A sum of squares for two coupled anharmonic coordinates

(a) A particle in two dimensions has H = −∇² + V with V = x⁴ + 9x²y² − x²y/2 + 4y² (ħ²/2m = 1). E₀ is its lowest energy. Enclose E₀ between a sum of squares and a Gaussian.
(b) As in (a), with V = 4x⁴ + 9x²y² − x²y/2 + 4y².
(c) As in (a), with V = 9x⁴ + 9x²y² − x²y/2 + 4y².

Bounds are rounded outwards (lower ones down, upper ones up). Gaps and percentages come from the rounded numbers as printed.

(a) For any real vector field W, H = ΣAᵢ†Aᵢ + U with Aᵢ = ∂ᵢ + Wᵢ and U = V + div W − |W|². So E₀ ≥ min U.

W = (x, y) has div W = 2 and |W|² = x² + y², so
  U = x⁴ + 9x²y² − x²y/2 − x² + 3y² + 2
    = (x² − y/4 − 1/2)² + 9x²y² + (47/16)(y − 2/47)² + 82/47
and E₀ ≥ 82/47 > 1.744.

W = (x, 2y) has div W = 3 and |W|² = x² + 4y², so
  U = x⁴ + 9x²y² − x²y/2 − x² + 3
    = (x² − 7/12)² + 9(xy − x/36)² + 23x²/144 + 383/144
and E₀ ≥ 383/144 > 2.659.

Upper bound. Let ψ² be Gaussian with variances (α, β) and mean (0, y₀), so that its kinetic energy is 1/(4α) + 1/(4β). Here ⟨V⟩ = 3α² + 9y₀²α + 9αβ − y₀α/2 + 4y₀² + 4β. With α = 1/4, β = 3/16 and y₀ = 1/100, E₀ ≤ (1 + 4/3) + (3/16 + 4221/10000 − 1/800 + 469/625) = 8861/2400 < 3.693.

So 2.659 ≤ E₀ ≤ 3.693, a gap of 28% of the zero-point energy. Numerically (uncertified) E₀ ≈ 3.6326. On the same scale the lower bounds 1.744 and 2.659 miss it by 52% and 27%, and the upper by 1.7%.

(b) W = (2x, 2y) has div W = 4 and |W|² = 4x² + 4y², so
  U = 4x⁴ + 9x²y² − x²y/2 − 4x² + 4
    = 4(x² − 21/40)² + 9(xy − x/36)² + 139x²/720 + 1159/400
and E₀ ≥ 1159/400 > 2.89.

W = (3x/2, 2y) has div W = 7/2 and |W|² = 9x²/4 + 4y², so
  U = 4x⁴ + 9x²y² − x²y/2 − 9x²/4 + 7/2
    = 4(x² − 5/16)² + 9(xy − x/36)² + 35x²/144 + 199/64
and E₀ ≥ 199/64 > 3.10.

Upper bound. Here ⟨V⟩ = 12α² + 9y₀²α + 9αβ − y₀α/2 + 4y₀² + 4β. With α = 1/5, β = 1/5 and y₀ = 0, E₀ ≤ (5/4 + 5/4) + (12/25 + 9/25 + 4/5) = 207/50 = 4.14.

So 3.10 ≤ E₀ ≤ 4.14, a gap of 25% of the zero-point energy. Numerically (uncertified) E₀ ≈ 4.096. On the same scale the lower bounds 2.89 and 3.10 miss it by 29% and 24%, and the upper by 1.1%.

(c) W = (2x, 2y) has div W = 4 and |W|² = 4x² + 4y², so
  U = 9x⁴ + 9x²y² − x²y/2 − 4x² + 4
    = 9(x² − 13/54)² + 9(xy − x/36)² + 47x²/144 + 1127/324
and E₀ ≥ 1127/324 > 3.47.

Upper bound. Here ⟨V⟩ = 27α² + 9y₀²α + 9αβ − y₀α/2 + 4y₀² + 4β. With α = 1/6, β = 1/4 and y₀ = 1/150, E₀ ≤ (3/2 + 1) + (3/4 + 2813/7500 − 1/1800 + 5626/5625) < 4.63.

So 3.47 ≤ E₀ ≤ 4.63, a gap of 26% of the zero-point energy. Numerically (uncertified) E₀ ≈ 4.539. On the same scale the lower bound misses it by 24%, and the upper by 2.0%.